Effective mass along ∇x from the ground state's density, in a rectangular lattice with plane group p2mg

In the infinite continuum, H = −∇² + (∇²√ρ)/√ρ has ground state √ρ, where

ρ = 1 − 0.3 C₁ + 0.7 C₂
C₁ = cos y
C₂ = sin x sin y

The coordinates are the phases of the reciprocal basis vectors, in which ∇² = ∂x² + 0.75∂y². For small k along ∇x the lowest band is φ|k|². Bound φ = m/m*, which is also a mean-field condensate's superfluid fraction at this density.

Bounds are rounded outwards (lower ones down, upper ones up). Percentages come from the printed numbers.

For periodic u, the state √ρ exp(iκ(x + u)) has energy κ²J, where J = ⟨ρ|∇(x + u)|²⟩ is a mean over the cell. The best u is exact to order κ², so φ = min J. Subdividing the cell proves 0.23 ≤ ρ ≤ 1.77, so φ ≥ 0.23. By Cauchy–Schwarz, any conserved current also gives a lower bound. A uniform one gives φ ≥ 1/⟨1/ρ⟩ ≥ 0.79, and straight streamlines (Leggett) the mean of each line's harmonic mean, φ ≥ 0.85. At fixed x, ρ averages to 1, so no u(x) improves on φ ≤ 1.

Any u has a residual r = ∇·ρ∇(x + u), and correcting it would lower J by exactly ⟨r (−∇·ρ∇)⁻¹ r⟩. Replacing ρ there by its extremes puts the minimum between J − R/0.23 and J − R/1.77, where R = ⟨r (−∇²)⁻¹ r⟩. These four waves are needed, with −∇²f = tf:

wave | t | mean square
f₁ = cos x sin y | 1.75 | 1/4
f₂ = sin 2x | 4 | 1/2
f₃ = cos x sin 2y | 4 | 1/4
f₄ = sin 2x cos 2y | 7 | 1/4

∇x·∇C₁ = 0 and ∇x·∇C₂ = f₁. So u = 0 has r = 0.7 f₁ and R = 0.7²×(1/4)/1.75 ≈ 0.07000, giving 0.695 ≤ φ ≤ 0.961, which gains nothing from below. Next vary u in f₁.

−∇·(C₁∇f₁) = (5/4) f₃
−∇·(C₂∇f₁) = (1/2) f₂ − (7/8) f₄

With coefficient c₁, J = 1 − 0.35 c₁ + 0.4375 c₁². Near its minimum, u = 0.4 f₁ has J ≈ 0.9300 and
r = −0.14 f₂ + 0.15 f₃ + 0.245 f₄.
Then R ≈ 0.00600 (41% from f₂, 36% from f₄ and the rest from f₃), so 0.903 ≤ φ ≤ 0.927. The best u has the symmetry of ∇x·∇ρ, and all such waves up to a cutoff give:

symmetrized waves in u | J ≤ | φ ≥ | φ ≤ | width/(1 − φ) | time
1 with t ≤ 1.75 | 0.931 | 0.903 | 0.927 | 31% | 5 ms
3 with t ≤ 4 | 0.926 | 0.913 | 0.925 | 15% | 0.7 ms
7 with t ≤ 9.75 | 0.9229 | 0.9211 | 0.9227 | 2.1% | 0.6 ms
16 with t ≤ 19.75 | 0.92237 | 0.92218 | 0.92235 | 0.22% | 0.6 ms
36 with t ≤ 43 | 0.9223036 | 0.9223008 | 0.9223032 | 0.0031% | 0.9 ms
80 with t ≤ 94.75 | 0.92230249 | 0.92230247 | 0.92230249 | 2.6×10⁻⁵% | 6 ms

So 1.08424297 ≤ m*/m ≤ 1.08424301. Second order in ρ − 1 gives 1 − 0.07000, which is provably too high, by about 9.9% of 1 − φ. Along ∇y, φ lies in [0.8911, 0.8912], so that direction is heavier.

Changing the modulation gives:

ρ | second order | certified φ
1 − 0.15 C₁ + 0.35 C₂ | 0.9825 | [0.9821, 0.9822]
1 + 0.7 C₂ | 0.9300 | [0.9243, 0.9244]
1 − 0.3 C₁ | 1 | 1